Dicke model of 50 + 2 qubits

Qubits with Pauli matrices X, Y, Z form groups of N = 50 and 2, and Σₛ sums over group s. They couple to an untruncated mode through q = a + a† and yₛ = ΣₛXᵢ/√Nₛ. In units of a's quantum,
H = a†a + 0.5Σ₁Zᵢ + 2Σ₂Zᵢ + 0.5qy₁ + 0.25qy₂.
Enclose the ground energy E over all spin sectors, and ⟨q²⟩.

Bounds are rounded outwards (lower ones down, upper ones up), and product states' energies are rounded up. Gaps come from the printed numbers.

With |A|² = A†A, a†a = |a − a†|²/4 + q²/4 − 1/2, so the commuting coordinates x = (q, y₁, y₂) have the potential xᵀKx/4, with K = [1, 1, 0.5; 1, 0, 0; 0.5, 0, 0]. The qubits' splittings are Δ = 1, 4. If each group were an oscillator (Holstein–Primakoff), the squared frequencies would be the eigenvalues of diag(1, 1, 4)(K + diag(0, 1, 4)), so z³ − 18z² + 31z + 1 = 0 and z ≈ −0.0317, 1.97, 16.1. A negative root means that ⟨X⟩ = 0 is unstable at large N, so there is no estimate. A product state with ⟨X⟩ = 0.344, 0.223, and each mode in its best Gaussian state, gives E ≤ −29.050. Ritz's method on 1488 permutation-symmetric states about ⟨X⟩ = 0 gives E ≤ −29.290, a gain of C ≈ 0.240.

From below, subtract |A|²/4 for one operator A on each mode and each qubit, as if the ground state were a Gaussian in x.
For a: A = (a − a†) + 0.736q + 0.704y₁ + 0.11y₂. Its commutator leaves (0.736 − 1)/2 = −0.132.
For a qubit of group 1: A = −icY + 1.037(X − y₁/√50) + (0.642q + 0.759y₁ − 0.015y₂)/√50. Its own X has the weight 1.037 + (0.759 − 1.037)/50 = 1.03144, so c = 1/1.03144 ≈ 0.96952 makes the commutator supply 0.5Z. In the sum over the group, Σ(X − y/√N)² = N − y² and its cross terms cancel, so the group costs 50(c² + 1.037²)/4 ≤ 25.192.
For a qubit of group 2: A = −icY + 2.031(X − y₂/√2) + (0.211q − 0.032y₁ + 2.027y₂)/√2. Its own X has the weight 2.031 + (2.027 − 2.031)/2 = 2.029, so c = 4/2.029 ≈ 1.9714, and the cost is 2(c² + 2.031²)/4 ≤ 4.006.
Let W's rows be the linear forms in x that end each A. What is left of K is
K + diag(0, 1.037², 2.031²) − WᵀW = [0.001619, 0.00133, 0.000973; 0.00133, 0.002648, −0.001191; 0.000973, −0.001191, 0.003907].
That is positive semidefinite, with the nonzero pivots 0.0016, 0.0016, 7.8e-4, so E ≥ −0.132 − 25.192 − 4.006 = −29.33.

With more digits, and with parts of W left out:
restriction | lower bound | gap/C | time
no x in the mode's A (adiabatic) | −29.551 | 1.1 | 20 ms
W diagonal | −30.667 | 5.7 | 20 ms
no q in the qubits' A | −29.550 | 1.1 | 10 ms
no y in the mode's A | −29.518 | 0.95 | 20 ms
no restriction | −29.327 | 0.15 | 10 ms

Re-optimized squares give H + 0.05q² ≥ −29.145 and H − 0.01q² ≥ −29.426. Subtracting E ≤ −29.29 and dividing shows 2.9 ≤ ⟨q²⟩ ≤ 13.6 in the ground state, where a's vacuum has 1.

With one thing changed, and C taken afresh in each row:
change | product state's ⟨X⟩ | its energy | oscillator estimate | E | gap/C
mode–qubit couplings × 0.25 | 0, 0 | −29.0000000 | −29.0087761 | [−29.0087753, −29.0087731] | 2.5e-4
× 0.5 | 0, 0 | −29.000000 | −29.037663 | [−29.037620, −29.037599] | 5.6e-4
× 0.75 | 0, 0 | −29.00000 | −29.09910 | [−29.09865, −29.09839] | 0.0026
× 1.5 | 0.913, 0.813 | −40.333 | unstable | [−40.513, −40.368] | 4.1
× 2 | 0.974, 0.936 | −64.060 | unstable | [−64.176, −64.072] | 8.7
each N × 4 | 0.344, 0.223 | −116.202 | unstable | [−116.491, −116.404] | 0.43
each N × 20 | 0.344, 0.223 | −581.014 | unstable | [−581.305, −581.209] | 0.49